Ground-state bootstrap of coupled anharmonic modes

On the whole of ℝ², with ħ = 1, H = ½(p_x² + p_y²) + V and
  V = 2x² + x⁴ + 0.5y⁴ + x²y² + 0.5xy².
Bound the ground energy E₀ on both sides.

Bounds, including derived ones, are rounded outwards (lower ones down, upper ones up). Widths, growth factors and percentages come from the printed numbers, and keep two significant digits.

The ground state is invariant under y → −y. The partial derivatives of V are
  V_x = 4x³ + 2xy² + 0.5y² + 4x
  V_y = 2x²y + 2y³ + xy
Stationarity, ⟨[H, O]⟩ = 0, gives
  O = xp_x: ⟨p_x²⟩ = 4⟨x⁴⟩ + 2⟨x²y²⟩ + 0.5⟨xy²⟩ + 4⟨x²⟩
  O = yp_y: ⟨p_y²⟩ = 2⟨x²y²⟩ + 2⟨y⁴⟩ + ⟨xy²⟩
  O = p_x: 4⟨x³⟩ + 2⟨xy²⟩ + 0.5⟨y²⟩ + 4⟨x⟩ = 0
So E₀ = ⟨ε⟩, with ε = 3x⁴ + 3x²y² + 1.5y⁴ + 1.25xy² + 4x².

Every state has ⟨O†O⟩ ≥ 0, and the ground state also has ⟨O†[H, O]⟩ ≥ 0, as O cannot lower its energy. For O = ∂_x + W, with a polynomial W, these are ⟨P⟩ ≥ 0 and ⟨N⟩ ≥ 0, where
  P = xV_x + W² − W_x, N = ½V_xx − 2WV_x + 0.5|∇W|², and likewise in the other variables.

From below:
  O = ∂_x + 2.4x − 0.1x² + 0.2y²: P₁ = 4.01x⁴ + 1.96x²y² + 0.04y⁴ − 0.48x³ + 1.46xy² + 9.76x² + 0.2x − 2.4
  O = ∂_y + 1.1y: P₂ = 2x²y² + 2y⁴ + xy² + 1.21y² − 1.1
  ε − 0.5P₁ − 0.5P₂ = 0.995x⁴ + 1.02x²y² + 0.48y⁴ + 0.24x³ + 0.02xy² − 0.88x² − 0.605y² − 0.1x + 1.75
This equals 1.5 + vᵀGv, where the positive pivots of G's Gaussian elimination show that it is a sum of squares:
  v = (y², x², x, 1), G = [0.48, 0.51, 0.01, −0.3025; 0.51, 0.995, 0.12, −0.46; 0.01, 0.12, 0.04, −0.05; −0.3025, −0.46, −0.05, 0.25], pivots ≈ 0.48, 0.45, 0.013, 0.0091
Hence E₀ ≥ 1.5.

From above:
  O = ∂_x + 2.9x: N₃ = −23.2x⁴ − 11.6x²y² − 2.9xy² − 17.2x² + y² + 6.205
  O = ∂_y + 2.1y: N₄ = −8.4x²y² − 8.4y⁴ − 4.2xy² + x² + 3y² + 0.5x + 2.205
  −ε − 0.18N₃ − 0.24N₄ − 0.01V_x = 1.176x⁴ + 1.104x²y² + 0.516y⁴ − 0.04x³ + 0.26xy² − 1.144x² − 0.905y² − 0.16x − 1.6461
This equals −2.08 + vᵀGv:
  v = (y², x², x, 1), G = [0.516, 0.552, 0.13, −0.4525; 0.552, 1.176, −0.02, −0.61; 0.13, −0.02, 0.076, −0.08; −0.4525, −0.61, −0.08, 0.4339], pivots ≈ 0.52, 0.59, 3.1×10⁻⁵, 0.0085
Hence E₀ ≤ 2.08.

Give weight 1 to x and y and weight 2 to each momentum. Both conditions, for all O up to a total weight, and stationarity, for products of two such O, form a semidefinite program in the moments. Its least and greatest ⟨H⟩ bound E₀, and its duals are checked exactly. The width between the bounds is relative to the zero-point energy, E₀ − min V ≈ 1.74.

constraints | free moments | lower | upper | width | seconds
⟨V⟩ with position moments only | 8 | −0.0001 | none | — | 0.02
weight 2, without ⟨O†[H, O]⟩ ≥ 0 | 7 | 1.52 | none | — | 0.03
weight 2 (8 operators) | 10 | 1.52 | 2.06 | 0.31 | 0.04
weight 3 (16 operators) | 20 | 1.7342 | 1.756 | 0.013 | 0.08
weight 4 (30 operators) | 30 | 1.7356097 | 1.73577 | 9.2×10⁻⁵ | 0.2
weight 5 (50 operators) | 48 | 1.73561600 | 1.73561622 | 1.3×10⁻⁷ | 0.8

Trial states give E₀ ≤ 1.7383 (Hartree product) and E₀ ≤ 1.73561602 (44 oscillator states a variable). The bootstrap's upper bound passes the first at weight 4.

With constraints left out at weight 4, each bound's distance from the opposite end of the best interval, [1.73561600, 1.73561602], grows by the factor in brackets:

restriction | lower | upper
no product of two momenta | 1.735565 (×8.1) | 1.73584 (×1.5)
⟨O†O⟩ only without momenta | 1.58 (×25000) | 1.757 (×140)
⟨O†[H, O]⟩ ≥ 0 only to weight 3, stationarity kept | 1.7342 (×220) | 1.756 (×130)
⟨O†O⟩ only to weight 3 | 1.7345 (×180) | 1.7403 (×30)
no O of weight 4 acts on x | 1.73528 (×53) | 1.7438 (×53)

The same constraints bound other means. The further columns are uncertified.

mean of | certified at weight 4 | a loose optimum at weight 2, without ⟨O†[H, O]⟩ ≥ 0 | Hartree product state
x | [−0.02350, −0.02345] | −0.030 | −0.025
x² | [0.19206, 0.19212] | 0.21 | 0.19
y² | [0.34058, 0.34088] | 0.44 | 0.34
x²y² | [0.06296, 0.06307] | 0.093 | 0.065
x⁴ | [0.10601, 0.10609] | 0.045 | 0.11
p_x² | [1.31190, 1.31203] | 1.20 | 1.31

O = y − 0.04xy − 0.03x²y − 0.06y³ has zero mean, ⟨O[H, O]⟩ ≤ 0.4399 and ⟨O²⟩ ≥ 0.3016, so E₁ − E₀ ≤ 1.459 (diagonalization gives 1.456). The variance of x is at least 0.191, so the dipole sum rule makes its polarizability at least 4 × 0.191² ≥ 0.145. A Gaussian with variances 0.19 and 0.33, centred at (−0.02, 0), gives E₀ ≤ 1.7492, above the best upper bound by 0.78% of the zero-point energy.